First stop band of a dielectric stack of four layers

An infinite stack of period 1 has thicknesses d = 0.2, 0.5, 0.1 and 0.2 and permittivities ε = 3, 12, 9 and 4. Let ν be the period over the vacuum wavelength, and λ = (2πν)². At normal incidence −(p u′)′ = λ w u, with p = 1 and w = ε. Bound the edges ν₁ and ν₂ of the first gap.

Bounds are rounded outwards (lower ones down, upper ones up). Percentages come from the printed numbers, and those after “at least” are rounded down.

The edges are the two lowest antiperiodic eigenvalues λⱼ = 1/xⱼ, and by Hadamard's theorem the period's transfer matrix has (2 + tr T)/4 = Π(1 − λxⱼ). A layer with r = d/p, m = wd and φ² = λrm multiplies (u, pu′) by [[cos φ, r sin φ/φ], [−λm sin φ/φ, cos φ]]. The running product T is a power series with exact rational coefficients, shown here cut short and rounded:

through layer | r | m | T₁₁ | T₁₂ | T₂₁ | T₂₂
1 | 0.2 | 0.6 | 1 − 0.06λ + 0.0006λ² | 0.2 − 0.004λ | −0.6λ + 0.012λ² | 1 − 0.06λ + 0.0006λ²
2 | 0.5 | 6 | 1 − 1.86λ + 0.6216λ² | 0.7 − 0.584λ | −6.6λ + 4.272λ² | 1 − 2.76λ + 1.0896λ²
3 | 0.1 | 0.9 | 1 − 2.565λ + 1.1427λ² | 0.8 − 0.893λ | −7.5λ + 6.2565λ² | 1 − 3.435λ + 1.7492λ²
4 | 0.2 | 0.8 | 1 − 4.145λ + 2.6403λ² | 1 − 1.6493λ | −8.3λ + 8.9298λ² | 1 − 4.155λ + 2.7565λ²

The full, unrounded product has
(2 + tr T)/4 ≈ 1 − 2.075 λ + 1.349206 λ² − 0.3477715 λ³ + 0.04794797 λ⁴ − 0.004112348 λ⁵ + …

The xⱼ are the Green's operator's eigenvalues, all positive, and Newton's identities give its traces sₙ = Σ xⱼⁿ:
s₁ = Σr Σm/4 = 1×8.3/4 = 2.075
s₂ ≈ 2.075 s₁ − 1.349206 × 2 ≈ 1.607213
s₃ ≈ 2.075 s₂ − 1.349206 s₁ + 0.3477715 × 3 ≈ 1.578679
s₄ ≈ 2.075 s₃ − 1.349206 s₂ + 0.3477715 s₁ − 0.04794797 × 4 ≈ 1.637131
s₅ ≈ 2.075 s₄ − 1.349206 s₃ + 0.3477715 s₂ − 0.04794797 s₁ + 0.004112348 × 5 ≈ 1.747096

Since x₁ ≤ s₁, ν₁ ≥ 0.110 (Lyapunov, Krein). The ratio sₙ/sₙ₋₁ bounds x₁ from below, being a weighted mean of the xⱼ. Likewise the roots of (s₃ − xs₂)(s₅ − xs₄) = (s₄ − xs₃)² are Ritz values, and bound x₁ and x₂ from below. From these s₂ to s₅, x² − 1.60767x + 0.560511 ≈ 0, so x₁ ≥ 1.0964 and x₂ ≥ 0.511. Each leaves less of s₅ for the other: x₁⁵ + x₂⁵ ≤ s₅, with x₂ ≤ x₁, gives x₁ ≤ 1.1136 and x₂ ≤ 0.696. The exact traces confirm all four. Without rounding, in terms of ν = 1/(2π√x), and ending at other traces, against a true gap of about 0.053955 (uncertified, from the roots of 2 + tr T):

last trace | ν₁ | ν₂ | share of the gap proved
1 | ≥ 0.110 | ≥ 0.156 | none
2 | [0.141, 0.181] | ≥ 0.168 | none
3 | [0.147, 0.161] | ≥ 0.171 | 18.5%
4 | [0.1496, 0.1554] | [0.177, 0.365] | 40.0%
5 | [0.1508, 0.1520] | [0.190, 0.223] | 70.4%
6 | [0.15117, 0.15129] | [0.2018, 0.2075] | 93.6%
7 | [0.1512120, 0.1512209] | [0.20463, 0.20550] | 99.0%
8 | [0.1512150, 0.1512158] | [0.20509, 0.20522] | 99.9%
9 | [0.1512152, 0.1512154] | [0.205158, 0.205178] | 99.98%

Nine traces take 12 ms and forbid 0.1512154 < ν < 0.205158, a band 30% as wide as its central frequency. By their upper bounds, the two edges supply at least 53% and 28% of s₁, and 86% and 13% of s₃. The travel time is Σ√(rm) ≈ 0.346 + 1.73 + 0.300 + 0.400, so Bragg's condition gives ν ≈ 0.180, inside the gap.